The Ising ferromagnet in a field on a three-dimensional net with coordination 2, 4 and 5, from its Lee–Yang zeros

The infinite net has sites A, B, C and D in each cell (r₁,r₂,r₃). The bonds are A–B, A–B(0,1,0), A–C, A–D(0,0,−1), B–B(1,0,0), B–C, C–C(1,0,0), C–D and their translates, where a bare letter means cell 0. Relative to all spins up, each bond of unlike spins has weight u = e^(−2βJ) = 3/5, and each down spin z = e^(−2βh) = 1/3. Bound p = lim (ln Z)/N per site.

Bounds, including that on the zeros' angle, are rounded outwards (lower ones down, upper ones up). Gaps come from the printed numbers.

By Lee and Yang all zeros lie at z = e^(iθ), so p is the mean of g(x) = ½ ln(4/9 + (1/3)x) over x = 2 − 2cos θ in [0, 4], and g's derivatives alternate in sign. The cluster expansion p = Σ bₖzᵏ gives cₖ = ⟨cos kθ⟩ = −k bₖ, and then ⟨x⟩ = 2 − 2c₁, ⟨x²⟩ = 6 − 8c₁ + 2c₂, and so on.

A cell has one site of coordination 2, one site of coordination 4 and two sites of coordination 5, eight bonds, one triangle and one four-ring. Expanding the density of down spins on Weitz's tree of self-avoiding walks gives, per cell of four sites:
4b₁ = u² + u⁴ + 2u⁵, so c₁ = −504/3125
4b₂ = (1/2)u⁴ + u⁵ − u⁶ + 2u⁷ + (5/2)u⁸ − 3u⁹ − 4u¹⁰, so c₂ ≈ −0.06973
4b₃ = −(2/3)u⁶ + 4u⁷ + 4u⁸ − 8u⁹ + 3u¹⁰ + 6u¹¹ − (59/3)u¹² − 14u¹³ + 14u¹⁴ + (38/3)u¹⁵, so c₃ ≈ −0.04738
4b₄ = u⁷ + (13/4)u⁸ − 5u⁹ + (29/2)u¹⁰ + 11u¹¹ − (111/2)u¹² + 2u¹³ + 40u¹⁴ − 87u¹⁵ − (83/4)u¹⁶ + 151u¹⁷ + (131/2)u¹⁸ − 73u¹⁹ − 48u²⁰, so c₄ ≈ −0.05217
4b₅ = u⁸ + (46/5)u¹⁰ + 12u¹¹ − 39u¹² + 59u¹³ + 10u¹⁴ − 347u¹⁵ + 85u¹⁶ + 428u¹⁷ − 363u¹⁸ − 12u¹⁹ + (4746/5)u²⁰ − 59u²¹ − 1048u²² − 281u²³ + 396u²⁴ + (1002/5)u²⁵, so c₅ ≈ −0.03935
4b₆ = 4u¹⁰ + 8u¹¹ − (10/3)u¹² + 84u¹³ − 24u¹⁴ − (1202/3)u¹⁵ + 350u¹⁶ + 101u¹⁷ − (5566/3)u¹⁸ + 1384u¹⁹ + (7069/2)u²⁰ − (8326/3)u²¹ − 1379u²² + 4968u²³ − (16339/6)u²⁴ − 8078u²⁵ + 1918u²⁶ + 6900u²⁷ + 1067u²⁸ − 2191u²⁹ − (2668/3)u³⁰, so c₆ ≈ −0.03563
The next cₖ are about −0.0329, −0.0274, −0.0226, −0.0189.

For k = 0, 1, …, the moments mₖ = ⟨xᵏ⟩ begin 1, 7258/3125, then about 7.15078, 24.0964, 84.8122, 306.302. The means of (4 − x)xᵏ begin 5242/3125, then about 2.13946, 4.50672, 11.5734, 32.9470. These means, and the rules and series below, use the unrounded cₖ.

A Gauss, Radau or Lobatto rule replaces the spectrum by a few weighted nodes with the same moments up to order K, fixing none, one or both ends of x's range as nodes. The others are the roots of a polynomial that is orthogonal under the weight which vanishes at those ends. The rule integrates a Hermite interpolant of g, whose remainder has one sign, so rules with a node at 0 give lower bounds and the others upper bounds.
K = 1: Lobatto gives 0.41936 g(0) + 0.58064 g(4) ≈ −0.170 + 0.167, so p ≥ −0.003.
   Gauss gives g(2.323), so p ≤ 0.099.
K = 2: Radau gives 0.2456 g(0) + 0.75436 g(3.0788) ≈ −0.100 + 0.145, so p ≥ 0.045.
   Radau gives 0.6157 g(1.275) + 0.3843 g(4) ≈ −0.043 + 0.111, so p ≤ 0.068.
K = 3: Lobatto gives 0.165445 g(0) + 0.536386 g(2.1065) + 0.298169 g(4) ≈ −0.06708 + 0.03669 + 0.08578, so p ≥ 0.0553.
   Gauss, from the roots of x² − 4.2632x + 2.7508, gives 0.4287 g(0.7926) + 0.5713 g(3.471) ≈ −0.0738 + 0.1345, so p ≤ 0.0607.
K = 4: Radau, from the roots of x² − 5.1066x + 5.3474, gives 0.11928 g(0) + 0.40626 g(1.471) + 0.47446 g(3.636) ≈ −0.0484 − 0.0137 + 0.1197, so p ≥ 0.0576.
   Radau, from the roots of x² − 3.2764x + 1.4921, gives 0.32358 g(0.5466) + 0.44086 g(2.730) + 0.23556 g(4) ≈ −0.0756 + 0.0669 + 0.0678, so p ≤ 0.0591.

Gaps are relative to the last row's midpoint, p ≈ 0.0584, and K = 9 is skipped.
K | p ≥ | p ≤ | gap/p
5 | 0.05820 | 0.05859 | 0.67%
6 | 0.05836 | 0.05847 | 0.19%
7 | 0.058405 | 0.058437 | 0.055%
8 | 0.0584181 | 0.0584271 | 0.015%
10 | 0.05842281 | 0.05842361 | 0.0014%
These rules and 10 exact moments took 5 s. Up to K = 1 the lower rules don't beat the trivial p ≥ 0. The cluster expansion begins with about 0.05376 + 0.003874 + 0.0005849 + 0.0001610 ≈ 0.05838. Over a range of z, K = 8 gives:
z | p ≥ | p ≤
1/10 | 0.016493 | 0.016494
1/4 | 0.042805 | 0.042807
1/3 | 0.058418 | 0.058428
1/2 | 0.09235 | 0.09267
3/4 | 0.1492 | 0.1585
9/10 | 0.172 | 0.215

The magnetization is M = ⟨(8/9)/(4/9 + (1/3)x)⟩. That function's derivatives have the opposite signs, so the K = 10 rules swap sides and give 0.871716 ≤ M ≤ 0.871734. The lowest node of the upper rule for p, x = 0.1586, proves that zeros come within 0.401 radians of z = 1.